An exciton in a polarizable monolayer

The Rytova–Keldysh attraction with screening length r₀ = 25 is v = ∫₀^∞ e^(−t) dt/√(r² + 625t²). In excitonic units the relative motion in the continuum plane has H = −½∇² + V, with V = −v. Enclose E, the second level with angular momentum m = 1.

Bounds are rounded outwards (lower ones down, upper ones up), and coefficients so as to lower each tangent and raise the parabola. Gaps and percentages come from the printed numbers.

On radial functions, with measure r dr, H = −½(d²/dr² + (1/r)d/dr) + 0.5/r² + V. Near 0, v ≈ 0.04 ln(28.07/r) + 0.0016r, and far out v ≈ 1/r − 625/r³. Since V ≥ −1/r, the Coulomb level with one node, n = 5/2, gives E ≥ −1²/(2·2.5²) = −2/25. V is convex in 1/r, so it lies above its tangent at r = 16, −0.015 − 0.4122/r. Hence E ≥ −0.015 − 0.4122²/(2·2.5²) ≥ −0.0286. V is concave in r², so it lies below the parabola −0.03713 + 0.00001195r² that touches at r = 29. Its frequency is ω = √0.0000239, so E ≤ −0.03713 + 4ω ≤ −0.01757.

Some values, each from the unrounded v:
r | r·v | V | tangent | parabola
0.7 | 0.104 | −0.149 | −0.604 | −0.0371
2 | 0.217 | −0.109 | −0.221 | −0.0371
6 | 0.419 | −0.0698 | −0.0837 | −0.0367
10 | 0.538 | −0.0538 | −0.0562 | −0.0359
20 | 0.705 | −0.0352 | −0.0356 | −0.0324
40 | 0.846 | −0.0211 | −0.0253 | −0.0180
60 | 0.906 | −0.0151 | −0.0219 | 0.00589
100 | 0.955 | −0.00955 | −0.0191 | 0.0824

Temple's E ≥ ⟨H⟩ − variance/(ρ − ⟨H⟩) needs a floor ρ under all but two levels of m = 1. The tangent at r = 23, with n = 7/2, gives −0.00965 − 0.5145²/(2·3.5²) ≥ −0.02046. Counting nodes in a staircase below V gives ρ = −0.01649.

Lehmann's and Ritz's bounds from r (1 + αr)exp(−αr), with a geometric sequence of α chosen afresh in each row. The moments (uncertified) are Ritz's, and the variance is that of the mixture with the highest Temple bound. Gaps are relative to the binding at the best upper bound.
functions | first α | ratio | ⟨r⟩ | ⟨v⟩ | variance | lower | upper | gap/binding | seconds, given the α
2 | 0.15 | 1.3 | 26.5 | 0.0331 | 1.4e-6 | −0.02401 | −0.02381 | 0.0083 | 0.008
3 | 0.17 | 1.2 | 24.7 | 0.0349 | 3.8e-7 | −0.023986 | −0.023945 | 0.0017 | 0.01
4 | 0.1 | 1.2 | 24.1 | 0.0353 | 8.2e-7 | −0.023990 | −0.023964 | 0.0011 | 0.01
6 | 0.2 | 1.2 | 24.0 | 0.0354 | 3.7e-8 | −0.0239729 | −0.0239711 | 7.5e-5 | 0.02
9 | 0.1 | 1.3 | 24.0 | 0.0353 | 1.3e-9 | −0.02397212 | −0.02397194 | 7.5e-6 | 0.02
13 | 0.08 | 1.3 | 24.0 | 0.0353 | 7.3e-11 | −0.0239719608 | −0.0239719524 | 3.5e-7 | 0.02

So −0.0239719608 ≤ E ≤ −0.0239719524. Half of the variance comes from r < 35 with two functions, and from r < 18 with 13. Relative to the binding energy, the earlier lower bounds fall short of the best upper one by 234% (Coulomb) and 19% (tangent). With reduced mass 0.2 and mean permittivity 1, the units are 0.265 nm and 5440 meV, and the binding is about 130 meV.

Varying r₀:
r₀ | tangent | parabola | lower | upper
8.75 | −0.04721 | −0.0249 | −0.039097 | −0.039093
17.5 | −0.03447 | −0.02023 | −0.028717 | −0.028715
25 | −0.0286 | −0.01757 | −0.023972 | −0.023971
35 | −0.02366 | −0.01514 | −0.019969 | −0.019968
70 | −0.01547 | −0.01061 | −0.013248 | −0.013247